Li₃Be¹²⁺ as a rhombus: a lower bound from the local energy, built term by term

An electron moves around these fixed nuclei, with positions (x, y, z) in bohr:
  1: charge 4 at (0.454, 0, 0)
  2: charge 3 at (−0.764, 0, 0)
  3: charge 3 at (−0.155, 0.35, 0)
  4: charge 3 at (−0.155, −0.35, 0)
E is the ground-state energy. In atomic units, without the constant repulsion between the nuclei, H = −∇²/2 + V, where V is the sum over the nuclei of −(charge)/(distance from the nucleus). Write Δ for ∇².
A variational calculation with many Gaussians gives E ≈ −21.22 (computed). The task is to prove a lower bound without a basis set.

Terms that are alike share a coefficient, and are written as sums:
  Σ is over all the nuclei
  Σ_A is over nucleus 1
  Σ_B is over nucleus 2
  Σ_C is over nuclei 3 and 4
  Σ_K is over the pairs (1, 3) and (1, 4), 0.70 apart
  Σ_L is over the pairs (2, 3) and (2, 4), 0.70 apart
  Σ_M is over the pair (3, 4), 0.70 apart
  Σ_T is over the triple (1, 3, 4)
Inside a sum, a, b and d are the electron's distances from the first, second and third nucleus. So |∇a| = 1 and Δa = 2/a, and c = ∇a·∇b is the cosine of the angle between the directions to the two nuclei. Also r² = x² + y² + z².

The local energy of φ = exp(−S) is
  W = Hφ/φ = V + ΔS/2 − |∇S|²/2.
For any state ψ, integration by parts gives ⟨ψ|H − W|ψ⟩ = ∫|∇ψ − ψ∇φ/φ|²/2 ≥ 0, so E ≥ inf W (Barta's inequality). Here S must be finite inside the region. It may have cusps, but no kink across a surface, which would add a delta function to W. W is concave in the coefficients of S, so optimizing them is a convex problem with one constraint for each configuration, and only a few constraints are active. Adding a multiple of f to S changes W at the rate Δf/2 − ∇S·∇f. It can raise the best bound by at most its coefficient times the sum of these rates, weighted by the active constraints' Lagrange multipliers. Limits are for ε → 0⁺. Where W diverges, the constraint is that its leading coefficient is not negative, and the rates are those of that coefficient. The rates use the printed coefficients. Multipliers and optimized values are only computed. The multipliers add up to 1, apart from those where W diverges, and negligible ones are left out. “Proved” means that W ≥ the bound was verified for all configurations by interval arithmetic on boxes, with 1/r as a coordinate far away, and with each pole bounded through its coefficient. Proved bounds are rounded down, and the gaps and their percentages come from the bounds and E as printed.

Start with S = α Σ_A(a) + β Σ_B(a) + γ Σ_C(a), a product of orbitals on all the nuclei. W's poles at the nuclei must not be negative, so α ≥ 4, β ≥ 3 and γ ≥ 3. But far away all the ∇a are parallel, so |∇S|² tends to at least 169, and the best bound is only −169/2. S needs each cusp only near its own nucleus.

Each new term comes from a scan of simple ones, with additive constants sized from the variational calculation. Every candidate in turn is added, with all the coefficients roughly optimized, and one is picked by how close its bound comes to the computed E, with a penalty for a long formula. The other candidates shown are sampled afterwards, favouring those that gain, but leaving out any that beat it or nearly tie. Pairs of the candidates shown are tried too, though some may be skipped. A pair is kept only if it looks clearly better than those tried that include the term picked and have no tiny coefficient. The search also tries dropping a term that it added earlier, or changing any additive constant in it. These tries are reported only when they are adopted.

Round 1. About 320 candidates are tried for a term δf, including these:
  f = ln(Σ(exp(−3a))), for which, with m for the sum, ∇m = Σ((−3 exp(−3a))∇a), Δm = Σ((9 − 6/a) exp(−3a)) and Δf = Δm/m − |∇m|²/m².
  f = Σ_M((a − b)²/(a + b)²), Δf = Σ_M(4(a − b)/(a(a + b)²) − 4(a − b)/(b(a + b)²) + 4(1 − c)/(a + b)² − 4(a − b)²/(a(a + b)³) − 4(a − b)²/(b(a + b)³) + 12(1 + c)(a − b)²/(a + b)⁴).
  f = √(0.5 + r²), Δf = 3/√(0.5 + r²) − r²/((0.5 + r²)√(0.5 + r²)).
  f = Σ_M(ln(0.1 + ab)), Δf = Σ_M(2a/(b(0.1 + ab)) + 2b/(a(0.1 + ab)) + 2c/(0.1 + ab) − a²/(0.1 + ab)² − b²/(0.1 + ab)² − 2abc/(0.1 + ab)²).
With all the coefficients optimized again:
  f | best δ | bound
  ln(Σ(exp(−3a))) | −1.4 | −22.2
  Σ_M((a − b)²/(a + b)²) | −1.4 | −33.7
  √(0.5 + r²) | −14 | −25.8
  Σ_M(ln(0.1 + ab)) | 1.6 | −30.0
Keep ln(Σ(exp(−3a))), so that S = α Σ_A(a) + β Σ_B(a) + γ Σ_C(a) + δ ln(Σ(exp(−3a))).
With δ = −1.4, γ = 0.09, β = 0.34 and α = 0.9, E ≥ −22.21 is proved, which leaves a gap of 0.99 to the computed E.
At the optimum, the active constraints are:
  (1) (−0.2, 0, 0.15), 0.38 from nuclei 3 and 4: multiplier 0.63
  (2) (0.63, 0, 0), 0.18 from nucleus 1: multiplier 0.28
  (3) (−0.29, 0.45, 0), 0.17 from nucleus 3: multiplier 0.09

Round 2. About 290 candidates are tried for a term ηf, including these:
  f = ln(30 Σ_A(exp(−5a)) + Σ_B(exp(−5a)) + Σ_C(exp(−5a))).
  f = Σ_C(a²/(0.3 + a)), Δf = Σ_C(6/(0.3 + a) − 6a/(0.3 + a)² + 2a²/(0.3 + a)³).
  f = ln(0.03 Σ_A(exp(−5a)) + Σ_B(exp(−5a)) + Σ_C(exp(−5a))).
  f = Σ_K(ab/(1 + a + b)), Δf = Σ_K(2a/(b(1 + a + b)) + 2b/(a(1 + a + b)) + 2c/(1 + a + b) − 2a(2 + c)/(1 + a + b)² − 2b(2 + c)/(1 + a + b)² + 4ab(1 + c)/(1 + a + b)³).
  f = Σ_K(b/(1 + a)), Δf = Σ_K(2/(b(1 + a)) − 2b/(a(1 + a)²) − 2c/(1 + a)² + 2b/(1 + a)³).
  f = Σ_M(1/(a + b)), Δf = Σ_M(−2/(a(a + b)²) − 2/(b(a + b)²) + 4(1 + c)/(a + b)³).
  f = Σ_L(a/(a + b)), Δf = Σ_L(2/(a(a + b)) − 2(2 + c)/(a + b)² − 2a/(b(a + b)²) + 4a(1 + c)/(a + b)³).
With all the coefficients optimized again:
  f | rates at (1), (2), (3) | weighted sum | best η | bound
  ln(30 Σ_A(exp(−5a)) + Σ_B(exp(−5a)) + Σ_C(exp(−5a))) | 1.5, −0.70, 4.1 | 1.1 | 0.058 | −22.14
  Σ_C(a²/(0.3 + a)) | 3.5, −7.1, −0.60 | 0.16 | 0.29 | −22.15
  ln(0.03 Σ_A(exp(−5a)) + Σ_B(exp(−5a)) + Σ_C(exp(−5a))) | 1.6, 15, −4.9 | 4.8 | 0.11 | −21.84
  Σ_K(ab/(1 + a + b)) | 0.80, −0.19, −0.70 | 0.39 | 0.77 | −21.95
  Σ_K(b/(1 + a)) | 2.1, −7.1, −0.045 | −0.67 | −0.41 | −21.91
  Σ_M(1/(a + b)) | −4.7, 3.3, 4.8 | −1.6 | −0.022 | −22.17
  Σ_L(a/(a + b)) | −0.23, 0.68, 0.57 | 0.097 | 0.27 | −22.16
Keep ln(0.03 Σ_A(exp(−5a)) + Σ_B(exp(−5a)) + Σ_C(exp(−5a))), so that S = α Σ_A(a) + β Σ_B(a) + γ Σ_C(a) + δ ln(Σ(exp(−3a))) + η ln(0.03 Σ_A(exp(−5a)) + Σ_B(exp(−5a)) + Σ_C(exp(−5a))).
With η = 0.11, δ = −1.57, γ = 0.3, β = 0.1 and α = 0.53, E ≥ −21.87 is proved, which leaves a gap of 0.65.
At the optimum, the active constraints are:
  (1) (0.094, 0.107, 0.235), 0.42 from nucleus 3: multiplier 0.65
  (2) (−0.276, 0.459, 0), 0.16 from nucleus 3: multiplier 0.29
  (3) (0.56, 0, 0), 0.11 from nucleus 1: multiplier 0.06

Round 3. About 280 candidates are tried for a term ζf, including these:
  f = Σ_K(ln(0.5 + ab)), Δf = Σ_K(2a/(b(0.5 + ab)) + 2b/(a(0.5 + ab)) + 2c/(0.5 + ab) − a²/(0.5 + ab)² − b²/(0.5 + ab)² − 2abc/(0.5 + ab)²).
  f = ln(Σ_A(exp(−3a)) + Σ_B(exp(−3a)) + 5 Σ_C(exp(−3a))).
  f = Σ_K(ln(0.05 + ab)), Δf = Σ_K(2a/(b(0.05 + ab)) + 2b/(a(0.05 + ab)) + 2c/(0.05 + ab) − a²/(0.05 + ab)² − b²/(0.05 + ab)² − 2abc/(0.05 + ab)²).
  f = Σ_C(a²/(0.3 + a)).
  f = ln(Σ_A(exp(−8a)) + 30 Σ_B(exp(−8a)) + Σ_C(exp(−8a))).
  f = Σ_C(a²/(1 + a)), Δf = Σ_C(6/(1 + a) − 6a/(1 + a)² + 2a²/(1 + a)³).
With all the coefficients optimized again:
  f | rates at (1), (2), (3) | weighted sum | best ζ | bound
  Σ_K(ln(0.5 + ab)) | 0.87, −2.5, 11 | 0.50 | 0.13 | −21.80
  ln(Σ_A(exp(−3a)) + Σ_B(exp(−3a)) + 5 Σ_C(exp(−3a))) | 0.49, −2.7, 0.94 | −0.41 | −0.39 | −21.74
  Σ_K(ln(0.05 + ab)) | −0.89, −12, 13 | −3.3 | −0.0041 | −21.83
  Σ_C(a²/(0.3 + a)) | 1.4, −0.65, −6.3 | 0.34 | 0.35 | −21.77
  ln(Σ_A(exp(−8a)) + 30 Σ_B(exp(−8a)) + Σ_C(exp(−8a))) | 18, 4.3, −33 | 11 | 0.015 | −21.77
  Σ_C(a²/(1 + a)) | 1.2, −0.72, −4.5 | 0.30 | 0.97 | −21.69
Keep Σ_C(a²/(1 + a)), so that S = α Σ_A(a) + β Σ_B(a) + γ Σ_C(a) + δ ln(Σ(exp(−3a))) + η ln(0.03 Σ_A(exp(−5a)) + Σ_B(exp(−5a)) + Σ_C(exp(−5a))) + ζ Σ_C(a²/(1 + a)).
With ζ = 1, η = 0.11, δ = −1.7, γ = −0.2, β = −0.21 and α = 0.27, E ≥ −21.7 is proved, which leaves a gap of 0.48.
At the optimum, the active constraints are:
  (1) (0.369, 0.296, 0), 0.31 from nucleus 1: multiplier 0.31
  (2) (0.16, 0.09, 0.19), 0.36 from nucleus 1: multiplier 0.29
  (3) (−0.31, 0.29, 0), 0.17 from nucleus 3: multiplier 0.25
  (4) (0.65, 0, 0), 0.20 from nucleus 1: multiplier 0.15

Round 4. About 260 candidates are tried for a term κf, including these:
  f = ln(Σ_A(exp(−4a)) + 2 Σ_B(exp(−4a)) + Σ_C(exp(−4a))).
  f = ln(Σ_A(exp(−3a)) + 0.1 Σ_B(exp(−3a)) + Σ_C(exp(−3a))).
  f = ln(Σ_A(exp(−3a)) + 0.2 Σ_B(exp(−3a)) + Σ_C(exp(−3a))).
  f = Σ_B(1/(0.5 + a²)), Δf = Σ_B(8a²/(0.5 + a²)³ − 6/(0.5 + a²)²).
  f = ln(Σ_A(exp(−5a)) + 2 Σ_B(exp(−5a)) + Σ_C(exp(−5a))).
With all the coefficients optimized again:
  f | rates at (1), (2), (3), (4) | weighted sum | best κ | bound
  ln(Σ_A(exp(−4a)) + 2 Σ_B(exp(−4a)) + Σ_C(exp(−4a))) | 3.9, 1.6, −6.0, 3.6 | 0.71 | 0.36 | −21.57
  ln(Σ_A(exp(−3a)) + 0.1 Σ_B(exp(−3a)) + Σ_C(exp(−3a))) | 2.2, −0.13, −6.0, 3.5 | −0.33 | −0.14 | −21.64
  ln(Σ_A(exp(−3a)) + 0.2 Σ_B(exp(−3a)) + Σ_C(exp(−3a))) | 2.2, −0.10, −5.8, 3.6 | −0.26 | −0.21 | −21.64
  Σ_B(1/(0.5 + a²)) | 1.4, 0.35, −5.8, 2.5 | −0.54 | −0.077 | −21.66
  ln(Σ_A(exp(−5a)) + 2 Σ_B(exp(−5a)) + Σ_C(exp(−5a))) | 5.4, 3.7, −7.6, 3.3 | 1.3 | 0.13 | −21.61
Keep ln(Σ_A(exp(−4a)) + 2 Σ_B(exp(−4a)) + Σ_C(exp(−4a))), so that S = α Σ_A(a) + β Σ_B(a) + γ Σ_C(a) + δ ln(Σ(exp(−3a))) + η ln(0.03 Σ_A(exp(−5a)) + Σ_B(exp(−5a)) + Σ_C(exp(−5a))) + ζ Σ_C(a²/(1 + a)) + κ ln(Σ_A(exp(−4a)) + 2 Σ_B(exp(−4a)) + Σ_C(exp(−4a))).
With κ = 0.4, ζ = 0.7, η = 0.12, δ = −2.3, γ = −0.19, β = −0.09 and α = 0.3, E ≥ −21.59 is proved, which leaves a gap of 0.37.
At the optimum, the active constraints are:
  (1) (0.422, 0.252, 0), 0.25 from nucleus 1: multiplier 0.75
  (2) (−0.37, 0, 0), 0.39 from nucleus 2: multiplier 0.19
  (3) (−0.23, 0.36, 0), 0.076 from nucleus 3: multiplier 0.06

Round 5. About 250 candidates are tried for a term νf, including these:
  f = Σ_T(ln(a + b + d)).
  f = Σ_T(ln(a² + b² + d²)).
  f = Σ_B(a²/(1 + a)), Δf = Σ_B(6/(1 + a) − 6a/(1 + a)² + 2a²/(1 + a)³).
  f = Σ_A(1/(0.05 + a²)), Δf = Σ_A(8a²/(0.05 + a²)³ − 6/(0.05 + a²)²).
With all the coefficients optimized again:
  f | rates at (1), (2), (3) | weighted sum | best ν | bound
  Σ_T(ln(a + b + d)) | −1.5, 1.1, 2.8 | −0.75 | −0.15 | −21.45
  Σ_T(ln(a² + b² + d²)) | −2.8, 2.1, −3.5 | −1.9 | −0.038 | −21.51
  Σ_B(a²/(1 + a)) | −0.92, 2.3, 2.3 | −0.12 | −0.37 | −21.53
  Σ_A(1/(0.05 + a²)) | 83, 6.0, 16 | 64 | 0.0029 | −21.44
Keep Σ_A(1/(0.05 + a²)), so that S = α Σ_A(a) + β Σ_B(a) + γ Σ_C(a) + δ ln(Σ(exp(−3a))) + η ln(0.03 Σ_A(exp(−5a)) + Σ_B(exp(−5a)) + Σ_C(exp(−5a))) + ζ Σ_C(a²/(1 + a)) + κ ln(Σ_A(exp(−4a)) + 2 Σ_B(exp(−4a)) + Σ_C(exp(−4a))) + ν Σ_A(1/(0.05 + a²)).
With ν = 0.003, κ = 0.4, ζ = 0.94, η = 0.15, δ = −2.41, γ = −0.298, β = −0.175 and α = 0.23, E ≥ −21.45 is proved, which leaves a gap of 0.23.
At the optimum, the active constraints with the largest multipliers, apart from those where W diverges, are:
  (1) (−0.1, 0.21, 0.29), 0.33 from nucleus 3: multiplier 0.468
  (2) (0.48, 0.41, 0.01), 0.41 from nucleus 1: multiplier 0.17
  (3) (−0.4, 0, 0.05), 0.37 from nucleus 2: multiplier 0.16
  (4) (0.3, 0.2, 0), 0.25 from nucleus 1: multiplier 0.14

Round 6. About 250 candidates are tried for a term τf, including these:
  f = Σ_K(a/(1 + b)), Δf = Σ_K(2/(a(1 + b)) − 2a/(b(1 + b)²) − 2c/(1 + b)² + 2a/(1 + b)³).
  f = Σ_T(ln(a + b + d)).
  f = Σ_A(√(0.5 + a²)), Δf = Σ_A(3/√(0.5 + a²) − a²/((0.5 + a²)√(0.5 + a²))).
  f = Σ_L(ln(a + b)), Δf = Σ_L(2/(a(a + b)) + 2/(b(a + b)) − 2(1 + c)/(a + b)²).
With all the coefficients optimized again:
  f | best τ | bound
  Σ_K(a/(1 + b)) | −0.066 | −21.419
  Σ_T(ln(a + b + d)) | −0.081 | −21.407
  Σ_A(√(0.5 + a²)) | 0.14 | −21.427
  Σ_L(ln(a + b)) | no gain (meaning under about 1% of what is left to gain)
Keep Σ_T(ln(a + b + d)), so that S = α Σ_A(a) + β Σ_B(a) + γ Σ_C(a) + δ ln(Σ(exp(−3a))) + η ln(0.03 Σ_A(exp(−5a)) + Σ_B(exp(−5a)) + Σ_C(exp(−5a))) + ζ Σ_C(a²/(1 + a)) + κ ln(Σ_A(exp(−4a)) + 2 Σ_B(exp(−4a)) + Σ_C(exp(−4a))) + ν Σ_A(1/(0.05 + a²)) + τ Σ_T(ln(a + b + d)).
With τ = −0.08, ν = 0.0018, κ = 0.4, ζ = 0.75, η = 0.14, δ = −2.342, γ = −0.138, β = −0.115 and α = 0.35, E ≥ −21.415 is proved, which leaves a gap of 0.20.

In all, S = 0.35 Σ_A(a) − 0.115 Σ_B(a) − 0.138 Σ_C(a) − 2.342 ln(Σ(exp(−3a))) + 0.14 ln(0.03 Σ_A(exp(−5a)) + Σ_B(exp(−5a)) + Σ_C(exp(−5a))) + 0.75 Σ_C(a²/(1 + a)) + 0.4 ln(Σ_A(exp(−4a)) + 2 Σ_B(exp(−4a)) + Σ_C(exp(−4a))) + 0.0018 Σ_A(1/(0.05 + a²)) − 0.08 Σ_T(ln(a + b + d))
gives E ≥ −21.415. The gap is 0.92% of the binding energy, −E.